A rational local energy for a particle on the 4-sphere

(a) A particle on the unit 4-sphere has H = −∇² + V with V = −4 cos θ − cos²θ (ħ²/2m = 1), where θ is the angle from a pole. E₀ is its lowest energy. Bound E₀ by Barta's inequality, with a polynomial factor in the positive function, and by a trial state.
(b) As in (a), with V = −4 cos θ − 2 cos²θ.
(c) As in (a), with V = −4 cos θ − 4 cos²θ.

Bounds are rounded outwards (lower ones down, upper ones up). Gaps and percentages come from the rounded numbers as printed.

(a) The ground state has no node, so work among functions of θ alone. Here ∇²ψ = ψ″ + 3ψ′ cot θ, with weight sin³θ. With c = cos θ ∈ [−1, 1], V = −c² − 4c.

If ψ > 0 and U = Hψ/ψ, the energy of any gψ is ∫ψ²(g′² + Ug²) with the same weight, so E₀ ≥ inf U.

Take ψ = 1 + c/2. Then
  ψ′ = −(1/2) sin θ
  ∇²ψ = −2c
  U = (−c³/2 − 3c² − 2c)/(1 + c/2)
  (c + 2)(U + 11/3) = −c³ − 6c² − c/3 + 22/3 = (1 − c)[(c + 1)(c + 6) + 4/3] ≥ 0
so E₀ ≥ −11/3 > −3.67.

Take ψ = 1 + c + 2c²/3. It is positive, as 2c²/3 + c + 1 = (2/3)(c + 3/4)² + 5/8. Then
  ψ′ = (−4c/3 − 1) sin θ
  ∇²ψ = −20c²/3 − 4c + 4/3
  U = (−2c⁴/3 − 11c³/3 + 5c²/3 − 4/3)/(1 + c + 2c²/3)
  (2c² + 3c + 3)(U + 3/2) = −2c⁴ − 11c³ + 8c² + 9c/2 + 1/2 = (1 − c)[(c + 1/5)²(2c + 121/10) + (1/10)(c + 2/5)²] ≥ 0
so E₀ ≥ −3/2 = −1.5.

Upper bound, from the last function. Averaging over the normalized measure, ⟨cⁿ⁺²⟩/⟨cⁿ⟩ = (n + 1)/(n + 5) and odd moments vanish, so ⟨c²⟩ = 1/5, ⟨c⁴⟩ = 3/35 and ⟨c⁶⟩ = 1/21. Then
  norm = ⟨4c⁴/9 + 4c³/3 + 7c²/3 + 2c + 1⟩ = 4/105 + 7/15 + 1 = 158/105
  kinetic = ⟨−16c⁴/9 − 8c³/3 + 7c²/9 + 8c/3 + 1⟩ = −16/105 + 7/45 + 1 = 316/315
  potential = ⟨−4c⁶/9 − 28c⁵/9 − 23c⁴/3 − 34c³/3 − 9c² − 4c⟩ = −4/189 − 23/35 − 9/5 = −2342/945
and E₀ ≤ (316/315 − 2342/945)/(158/105) = −697/711 < −0.98.

So −1.50 ≤ E₀ ≤ −0.98, a gap of 13% of the zero-point energy (4.00). Numerically (uncertified) E₀ ≈ −1.000. On the same scale the lower bounds −3.67 and −1.50 miss it by 67% and 13%, and the upper by 0.50%.

(b) With c = cos θ ∈ [−1, 1], V = −2c² − 4c.

Take ψ = 1 + c/2. Then
  ψ′ = −(1/2) sin θ
  ∇²ψ = −2c
  U = (−c³ − 4c² − 2c)/(1 + c/2)
  (c + 2)(U + 14/3) = −2c³ − 8c² + 2c/3 + 28/3 = (1 − c)[(c + 1)(2c + 8) + 4/3] ≥ 0
so E₀ ≥ −14/3 > −4.67.

Take ψ = 1 + 2c/3 + c². Then
  ψ′ = (−2c − 2/3) sin θ
  ∇²ψ = −10c² − 8c/3 + 2
  U = (−2c⁴ − 16c³/3 + 16c²/3 − 4c/3 − 2)/(1 + 2c/3 + c²)
  (3c² + 2c + 3)(U + 2) = −6c⁴ − 16c³ + 22c² = c²(1 − c)(6c + 22) ≥ 0
so E₀ ≥ −2.

Upper bound, from the last function. Averaging over the normalized measure, ⟨cⁿ⁺²⟩/⟨cⁿ⟩ = (n + 1)/(n + 5) and odd moments vanish, so ⟨c²⟩ = 1/5, ⟨c⁴⟩ = 3/35 and ⟨c⁶⟩ = 1/21. Then
  norm = ⟨c⁴ + 4c³/3 + 22c²/9 + 4c/3 + 1⟩ = 3/35 + 22/45 + 1 = 496/315
  kinetic = ⟨−4c⁴ − 8c³/3 + 32c²/9 + 8c/3 + 4/9⟩ = −12/35 + 32/45 + 4/9 = 256/315
  potential = ⟨−2c⁶ − 20c⁵/3 − 92c⁴/9 − 112c³/9 − 22c²/3 − 4c⟩ = −2/21 − 92/105 − 22/15 = −256/105
and E₀ ≤ (256/315 − 256/105)/(496/315) = −32/31 < −1.03.

So −2.00 ≤ E₀ ≤ −1.03, a gap of 21% of the zero-point energy (4.71). Numerically (uncertified) E₀ ≈ −1.286. On the same scale the lower bounds −4.67 and −2.00 miss it by 72% and 15%, and the upper by 5.4%.

(c) With c = cos θ ∈ [−1, 1], V = −4c² − 4c.

Take ψ = 1 + c/2. Then
  ψ′ = −(1/2) sin θ
  ∇²ψ = −2c
  U = (−2c³ − 6c² − 2c)/(1 + c/2)
  (c + 2)(U + 20/3) = −4c³ − 12c² + 8c/3 + 40/3 = (1 − c)[(c + 1)(4c + 12) + 4/3] ≥ 0
so E₀ ≥ −20/3 > −6.67.

Take ψ = 1 + c/4 + 3c²/2. Then
  ψ′ = (−3c − 1/4) sin θ
  ∇²ψ = −15c² − c + 3
  U = (−6c⁴ − 7c³ + 10c² − 3c − 3)/(1 + c/4 + 3c²/2)
  (6c² + c + 4)(U + 10/3) = −24c⁴ − 28c³ + 60c² − 26c/3 + 4/3 = (1 − c)[24(c − 1/6)² + c²(24c + 28)] + 2/3 ≥ 0
so E₀ ≥ −10/3 > −3.34.

Upper bound, from the last function. Averaging over the normalized measure, ⟨cⁿ⁺²⟩/⟨cⁿ⟩ = (n + 1)/(n + 5) and odd moments vanish, so ⟨c²⟩ = 1/5, ⟨c⁴⟩ = 3/35 and ⟨c⁶⟩ = 1/21. Then
  norm = ⟨9c⁴/4 + 3c³/4 + 49c²/16 + c/2 + 1⟩ = 27/140 + 49/80 + 1 = 1011/560
  kinetic = ⟨−9c⁴ − 3c³/2 + 143c²/16 + 3c/2 + 1/16⟩ = −27/35 + 143/80 + 1/16 = 151/140
  potential = ⟨−9c⁶ − 12c⁵ − 61c⁴/4 − 57c³/4 − 6c² − 4c⟩ = −3/7 − 183/140 − 6/5 = −411/140
and E₀ ≤ (151/140 − 411/140)/(1011/560) = −1040/1011 < −1.02.

So −3.34 ≤ E₀ ≤ −1.02, a gap of 38% of the zero-point energy (6.09). Numerically (uncertified) E₀ ≈ −1.910. On the same scale the lower bounds −6.67 and −3.34 miss it by 78% and 23%, and the upper by 15%.